Weighted clusters for the spin-1/2 ring-exchange model on the stacked trellis lattice, J = (1, 1, 1, 1), K = 0.1

Spins 1/2 sit on the infinite stacked trellis lattice (identical layers directly above each other). Its 3D cell has two sites (A1, A2), and A1(1,0,0) is A1 shifted by (1,0,0) cells. Each cell's seven bonds form four symmetry classes:
class 1, J₁ = 1: A1–A1(1,0,0), A2–A2(1,0,0) (in a layer, making chains)
class 2, J₂ = 1: A1–A2, A1–A2(1,0,0) (in a layer, making chains)
class 3, J₃ = 1: A1–A2(0,1,0) (in a layer, making dimers)
class 4, J₄ = 1: A1–A1(0,0,1), A2–A2(0,0,1) (between layers, making chains)
H = Σ J Sᵢ·Sⱼ + K Σ R counts each bond once, with K = 0.1 and ħ = 1. Each cell has a term R on the ring A1–A1(1,0,0)–A2(1,1,0)–A2(0,1,0). It is the cyclic permutation of the four spins plus its inverse. Bound the ground-state energy per site, e.

Bounds are rounded outwards (lower ones down, upper ones up). Unless stated otherwise, gaps and percentages come from the printed numbers.

Let c₁, c₂, c₃, c₄ be the means of ⟨S·S⟩ over each class and r that of ⟨R⟩ over the rings. Then e = c₁ + c₂ + 0.5 c₃ + c₄ + 0.05 r. One bond has S·S = −3/4, 1/4 at total spin 0, 1, with levels −0.75, 0.25. R lies between −2 and 2. Term by term, e ≥ −(7/2) × 0.75 − (1/2) × 0.2 = −2.7250.

Any state bounds e from above. These repeat a unit along the given cell vectors, perhaps with commuting or disjoint gates on top, so that interval arithmetic can evaluate them on the infinite lattice.
optimized unit | repeated by | e ≤
22 unentangled spins | (2,−1,−1) (1,1,−1) (1,0,3) | −0.6324
one 16-site cluster | (2,0,−2) (1,1,1) (1,−1,1) | −0.7251
one 16-site cluster joined by four 4-site gates | (3,−1,0) (1,1,0) (0,0,2) | −0.7803

For Anderson's cluster bound, spread one cell's total couplings, 2 for c₁, 2 for c₂, 1 for c₃, 2 for c₄ and 0.1 for r, over the matching terms in a cluster, to make an operator W. Averaged over its symmetry copies, ⟨W⟩ = 2e in the ground state, so e ≥ λ/2 for its lowest eigenvalue λ. The weights can be tuned, and other terms added with weights that cancel over equivalent places, since neither changes that average. These are five of 36 clusters tried with tuned weights, each the best trade-off of bound and simplicity in its size range, except IV, picked as a weaker contrast:
I, A1 with its seven neighbours and one further site: A1, A2, A2(1,0,0), A1(−1,0,0), A1(1,0,0), A2(0,1,0), A1(0,0,1), A1(0,0,−1), A2(−1,1,0)
II, A1 with its seven neighbours and two further sites: A1, A2(0,1,0), A2, A2(1,0,0), A1(1,0,0), A1(−1,0,0), A1(0,0,1), A1(0,0,−1), A2(1,1,0), A2(−1,1,0)
III, A1 with its seven neighbours and four further sites: A1, A2(0,1,0), A2, A2(1,0,0), A1(1,0,0), A1(−1,0,0), A1(0,0,1), A1(0,0,−1), A2(1,1,0), A2(−1,1,0), A1(0,1,0), A1(−1,1,0)
IV, a square with six of its 18 neighbours and two further sites: A1, A1(1,0,0), A1(1,0,1), A1(0,0,1), A2(1,0,0), A2(1,0,1), A2(0,1,0), A2(1,1,0), A2(0,1,1), A2(1,1,1), A1(0,1,0), A1(0,1,1)
V, A1 with its seven neighbours and eight further sites: A1, A2(0,1,0), A2, A2(1,0,0), A1(1,0,0), A1(−1,0,0), A1(0,0,1), A1(0,0,−1), A2(1,1,0), A2(−1,1,0), A1(0,1,0), A1(−1,1,0), A1(1,0,1), A1(1,0,−1), A1(−1,0,1), A1(−1,0,−1)

The table has certified lower bounds on e, with the number of free weights in brackets. The gap is from a row's best bound to the best trial state's energy, relative to 0.7928, that state's depth below the infinite-temperature energy 0.0125.
cluster | sites | bonds by class | equal weights | tuned weights | added pair terms | added four-site terms | gap | seconds
I | 9 | 4+4+2+2 | −1.1745 | −0.9303 (7) | −0.9204 (14) | −0.9156 (80) | 17% | 2
II | 10 | 5+4+3+2 | −1.1574 | −0.9241 (4) | −0.9169 (7) | −0.9142 (21) | 17% | 0.6
III | 12 | 6+8+3+2 | −1.1617 | −0.9238 (7) | −0.9159 (14) | not run | 17% | 0.9
IV | 12 | 4+8+4+6 | −1.1579 | −1.0869 (1) | none free | none free | 39% | 0.7
V | 16 | 10+8+3+6 | −1.0418 | −0.9161 (9) | −0.9030 (23) | not run | 15% | 29
On V, tuned weights close 48% of the gap from −1.0418 and added pair terms 5.0%. The 10 sites of II beat the 12 of IV by 0.1727.

Number the sites of II from 1 to 10. Each row's terms share its weight evenly.
for | terms | equal weight | mean in a ground state of that W | tuned weight
c₁ | 1–5, 1–6 | 0.8 | 0.027 | 1.98
c₁ | 2–9, 2–10 | 0.8 | −0.463 | 0
c₁ | 3–4 | 0.4 | −0.122 | 0.02
c₂ | 1–3, 1–4 | 1 | −0.064 | 1.28
c₂ | 3–6, 4–5 | 1 | −0.643 | 0.72
c₃ | 1–2 | 1/3 | −0.028 | 0.88
c₃ | 5–9, 6–10 | 2/3 | −0.239 | 0.12
c₄ | 1–7, 1–8 | 2 | −0.490 | 2
r | 1–5–9–2, 6–1–2–10 | 0.1 | −0.623 | 0.1
Equal weights let c₂ be −0.643 on 3–6 but −0.064 on the equivalent 1–3. Tuning gives these two terms the weights 0.36 and 0.64, and both means become −0.112 in a mixture of the tuned W's lowest states. For total Sᶻ = 0, 1, 2, 3, 4, W's lowest levels are −1.8484, −1.8484, −1.8480, −1.8371, −1.8176, and no other sector goes below the least of them. With these rounded weights, interval Cholesky factorization proves W ≥ −1.8485, so e ≥ −0.9243. The table's −0.9241 comes from a separate certificate, with the weights tuned to seven decimals.

That optimum still tells apart operators that the lattice makes equivalent. Added terms equalize the sets (a) and (b) in turn, each the best of up to four tried, using two of the three further free weights.
set | added terms | mean just before its turn | weight
(a) | S·S on 2–3, 2–4 | 0.094 | 0.27
(a) | S·S on 3–10, 4–9 | −0.076 | −0.27
(b) | S·S on 1–9, 1–10 | 0.192 | −0.38
(b) | S·S on 2–5, 2–6 | 0.215 | 0.38
The nine earlier weights are now 1.9, 0.06, 0.04, 1.49, 0.51, 0.98, 0.02, 2, 0.1. With this rounding, W ≥ −1.8341, so e ≥ −0.9171, a gain of 0.0072. With unrounded weights, the two steps bring 68% and 32% of the gain. The table's −0.9169 comes from a separate certificate, with all seven free weights tuned to seven decimals.

The best lower bound is the table's entry for V with added pair terms, whose certificate isn't printed. So −0.9030 ≤ e ≤ −0.7803, which is 0.1479 to 0.2706 below the unentangled state's −0.6324. Diagonalizing 20 sites with periods (3,0,−1) (1,−1,2) (0,1,1) gives an uncertified −0.8391.
uncertified mean | optimum of cluster V | best trial state | difference × coefficient in e
c₁ | −0.2667 | −0.2666 | 0.0001
c₂ | −0.1111 | −0.0510 | 0.0601
c₃ | −0.3137 | −0.2968 | 0.0085
c₄ | −0.3635 | −0.3177 | 0.0458
r | −0.0961 | 0.0676 | 0.0082
The last column adds up to 0.1227, which is cluster V's gap.

Retuning cluster III, without added terms, at other values of K gives these bounds, beside some of its uncertified means:
K | e ≥ | r
−0.5 | −1.1028 | 1.05
−0.3 | −1.0081 | 0.82
−0.1 | −0.9424 | 0.47
0.3 | −0.9657 | −0.67
0.5 | −1.0600 | −1.21
0.9 | −1.3529 | −1.61
Used as a trial state at another K, the original ground state has energy e + (0.5 r)(K − 0.1), which can't be below that row's bound. Since e ≤ −0.7803, K = 0.5 gives r ≥ (−1.0600 + 0.7803)/0.2 ≥ −1.399 and K = −0.5 gives r ≤ (−1.1028 + 0.7803)/(−0.3) ≤ 1.075.